Quantum free energy of a well with threefold symmetry at T = 1

With ħ and Boltzmann's constant 1, H = (p_x² + p_y²)/2 + V on the whole plane, and V = x² + y² + (1/4)(x² − y² + x)² + (1/4)(2xy − y)² + (1/4)(x² + y²)². Bound F = −T ln Z, where Z = tr e^(−H/T).

Bounds are rounded outwards (lower ones down, upper ones up), and the gaps between them come from the printed numbers, unless stated otherwise.

Expanded, V = (1/2)x⁴ + x²y² + (1/2)y⁴ + (1/2)x³ − (3/2)xy² + (5/4)x² + (5/4)y².

Take a Gaussian state centred at 0 with covariances [2/7, 0; 0, 2/7] in position and [4/3, 0; 0, 4/3] in momentum. By Wick, ⟨x⁴⟩ = 12/49, ⟨x²y²⟩ = 4/49, ⟨y⁴⟩ = 12/49, ⟨x³⟩ = 0, ⟨xy²⟩ = 0, ⟨x²⟩ = 2/7 and ⟨y²⟩ = 2/7, so ⟨H⟩ = 4/3 + 6/49 + 4/49 + 6/49 + 5/14 + 5/14 = 349/147. The covariances' product has eigenvalues (n + ½)² = 8/21, 8/21, and those Bose occupations give the entropy S = Σ[(n + 1)ln(n + 1) − n ln n] ≈ 0.7502. Any state has ⟨H⟩ − TS ≥ F (Gibbs–Bogoliubov), so F ≤ 1.6240.

Oscillator states |n,m⟩ of frequencies 7/3 and 7/3 have ⟨H⟩ = (27/196)n² + (9/49)nm + (27/196)m² + (284/147)n + (284/147)m + 1109/588, whose lowest values are 1.886, 3.956, 3.956, 6.209, 6.301, 6.301. By Peierls's inequality their Boltzmann factors sum to at most Z, so all those with n, m ≤ 17 together give F ≤ 1.6283.

From below, V = (3/2)x² + (3/2)y² − 1/4 + P with P = (1/4)(x² − y² + x)² + (1/4)(2xy − y)² + (1/4)(x² + y² − 1)² ≥ 0. Dropping P lowers every level, and leaves a harmonic well with floor −1/4 and ω² = 3, 3. The floor plus Σ T ln(2 sinh(ω/2T)), about −0.2500 + 0.6713 + 0.6713, gives F ≥ 1.0926.

Golden–Thompson, tr e^(A+B) ≤ tr e^A e^B, puts F above its classical value: Z ≤ (T/2π) ∫e^(−V/T). The first factor is 0.159155, and interval arithmetic puts the integral at most 1.87269, so F ≥ 1.2105.

Jensen's inequality for paths about their centroid (Feynman–Hibbs) smears V with variance 1/(12T) = 1/12 into (1/2)x⁴ + x²y² + (1/2)y⁴ + (1/2)x³ − (3/2)xy² + (19/12)x² + (19/12)y² + 17/72. The same formula then bounds Z from below, with an integral of at least 1.2619, so F ≤ 1.6053.

Another split, picked for its gap in a larger basis, is V = 4x² + 4y² − 9 + P with P = (1/4)(x² − y² + x)² + (1/4)(2xy − y)² + (1/4)(x² + y² − 6)². Now keep P, and let Π project on the harmonic well's states of few quanta. The levels of ΠHΠ bound F from above. Replacing P by the smaller PΠ(ΠPΠ)⁻¹ΠP (Bazley–Fox) bounds it from below, and changes only finitely many harmonic levels, so the rest sum exactly. Gaps are relative to the estimated mean energy above V's minimum, Δ ≈ 2.43.
quanta | states | F ≥ | F ≤ | gap/Δ | time
1 | 3 | −1.776 | 1.764 | 146% | <0.01 s
2 | 6 | 0.369 | 1.641 | 52% | <0.01 s
4 | 15 | 1.567 | 1.590 | 0.95% | <0.01 s
6 | 28 | 1.58518 | 1.58573 | 0.023% | <0.01 s
8 | 45 | 1.585451 | 1.585490 | 0.0016% | 0.01 s
12 | 91 | 1.5854649 | 1.5854652 | 1.2×10⁻⁵% | 0.03 s
With 28 states the first levels lie in [1.8556, 1.8557], [3.8804, 3.8814], [3.8804, 3.8814], [6.137, 6.141], [6.137, 6.141], [6.162, 6.165]. With the first split, 45 states would leave an unrounded gap of 0.020% of Δ. That split's harmonic bound beats the first row's lower bound.

These are the bounds on F over a range of temperatures, with each simple method's parameters chosen anew.
T | harmonic: F ≥ | classical: F ≥ | 91 states | Gaussian: F ≤ | Peierls: F ≤ | Hibbs: F ≤
2 | −0.685 | −0.034 | [0.206, 0.207] | 0.307 | 0.299 | 0.212
1 | 1.092 | 1.210 | [1.585, 1.586] | 1.624 | 1.629 | 1.606
1/2 | 1.482 | 1.240 | [1.838, 1.839] | 1.860 | 1.861 | 1.940
1/4 | 1.521 | 0.947 | [1.855, 1.856] | 1.873 | 1.874 | 2.390